Bound states of a waveguide junction with four leads

· · A · B · · · ·
· C D E F G · · ·
· · · H · I · J →
· K L M · N O P ·
Q R · ↓ · · ↓ · ·
↓ · · · · · · · ·

The lettered columns are 4, 5, 5, 3, 4, 5, 5 and 4 wide, and the rows, from the top, 4, 5, 5, 3 and 5 high. Each arrow continues its row or column to infinity. With hard walls, bound the eigenvalues λₙ of −∇² below the continuum.

Bounds are rounded outwards (lower ones down, upper ones up). Gaps and binding energies come from the printed numbers.

The leads are 3, 4 and 5 wide, so the continuum's edge is π²/25 = 0.3947842. Hersch's method gives each shared border its own number p, and adds p∫ψ² over that border to the energy on one side and −p∫ψ² on the other, which changes nothing in total. Each piece then separates into intervals with these Robin coefficients at their ends (∞ at walls), and λ₁ is at least the lowest piece's level. The table gives each interval's two coefficients and its ground state, with rounded constants and coordinates measured within the piece, and adds up the exact levels, each rounded down.

piece | x ends: ground state | y ends: ground state | level ≥
A | (∞, ∞): sin(πx/5) | (−0.4, ∞): sinh(0.356(4−y)) | 0.394 − 0.127 = 0.267
B | (∞, ∞): sin(πx/4) | (−0.6, ∞): sinh(0.589(4−y)) | 0.616 − 0.348 = 0.268
C | (∞, −0.38): sinh(0.360x) | (∞, ∞): sin(πy/5) | −0.130 + 0.394 = 0.264
D | (0.38, 0.03): sin(0.231x + 0.55) | (∞, 0.4): sin(0.458y) | 0.053 + 0.209 = 0.262
E | (−0.03, 0): cosh(0.102(3−x)) | (0.91, ∞): sin(0.524(5−y)) | −0.011 + 0.274 = 0.263
F | (0, 0.09): cos(0.142x) | (∞, 0.6): sin(0.491y) | 0.020 + 0.241 = 0.261
G | (−0.09, ∞): sin(0.243(5−x)) | (0.36, ∞): sin(0.449(5−y)) | 0.059 + 0.201 = 0.260
H | (∞, ∞): sin(πx/3) | (0.62, −0.91): cosh(0.910y + 0.83) | 1.096 − 0.829 = 0.267
I | (∞, ∞): sin(πx/5) | (0.28, −0.36): cosh(0.362y + 1.0) | 0.394 − 0.132 = 0.262
J | (∞, 0.36): sin(0.540x) | (−0.24, ∞): sinh(0.158(5−y)) | 0.291 − 0.025 = 0.266
K | (∞, −0.23): sinh(0.136x) | (0.01, ∞): sin(0.530(3−y)) | −0.019 + 0.280 = 0.261
L | (0.23, −0.91): cosh(0.910x + 0.26) | (∞, ∞): sin(πy/3) | −0.829 + 1.096 = 0.267
M | (0.91, ∞): sin(0.806(3−x)) | (0.91, −0.62): sinh(0.614y + 0.82) | 0.649 − 0.377 = 0.272
N | (∞, 0.45): sin(0.467x) | (∞, −0.28): sin(0.227y) | 0.218 + 0.051 = 0.269
O | (−0.45, 0.42): cosh(0.450(5−x) + 1.7) | (0.36, ∞): sin(0.685(3−y)) | −0.203 + 0.469 = 0.266
P | (−0.42, ∞): sinh(0.382(4−x)) | (∞, 0.24): sin(0.643y) | −0.147 + 0.413 = 0.266
Q | (∞, −0.22): sin(0.148x) | (0.59, ∞): sin(0.490(5−y)) | 0.021 + 0.239 = 0.260
R | (0.22, ∞): sin(0.412(5−x)) | (∞, −0.01): sin(0.308y) | 0.169 + 0.094 = 0.263

The lead at Q, with p = −0.59, has π²/16 − 0.59² ≥ 0.268, the lead at M, with p = −0.91, has π²/9 − 0.91² ≥ 0.268 and the leads at J and O, with p = −0.36, have π²/25 − 0.36² ≥ 0.265. So λ₁ ≥ 0.260.

Cutting off a lead 1.5 widths down with a Robin wall of coefficient κ leaves a tail that costs at least its threshold minus κ². So λₙ is at least the smaller of that and the cut region's n-th level, which finite elements bound by Lehmann–Goerisch. The same functions, with tails that decay at the rate κ, give upper bounds. Binding is the edge minus the upper bound.

n | widest lead's κ | lower | upper | binding/edge | gap/binding
1 | 0.2977 | 0.306107 | 0.306128 | 22.5% | 0.024%
2 | 0.2104 | 0.350461 | 0.350473 | 11.2% | 0.027%
3 | 0.1194 | 0.380507 | 0.380516 | 3.61% | 0.063%

Neumann cuts at the arrows' tails (Robin ones in narrower leads) leave level 4 at or above 0.4125, so exactly three levels lie below the edge. The maps give the trial probabilities in percent (uncertified), with the sign of ψ, or ± where both signs matter.

n = 1, with under 1% in the leads:
 ·  ·  6  ·  1  ·  ·  ·
 ·  4 40 19 20  8  ·  ·
 ·  ·  · <1  ·  2  · <1
 · <1 <1 <1  · <1 <1 <1
<1 <1  ·  ·  ·  ·  ·  ·

n = 2, with under 1% in the leads:
  ·   ·  −5   ·  +2   ·   ·   ·
  ·  −5 −25  ±1 +22 +30   ·   ·
  ·   ·   ·  <1   · +10   ·  <1
  ·  <1  <1  <1   ·  <1  <1  <1
 <1  <1   ·   ·   ·   ·   ·   ·

n = 3, with 2% in the leads:
  ·   ·  <1   ·  <1   ·   ·   ·
  ·  <1  <1  <1  <1  <1   ·   ·
  ·   ·   ·  <1   ·  <1   ·  <1
  · +10  <1  <1   ·  <1  <1  <1
+27 +61   ·   ·   ·   ·   ·   ·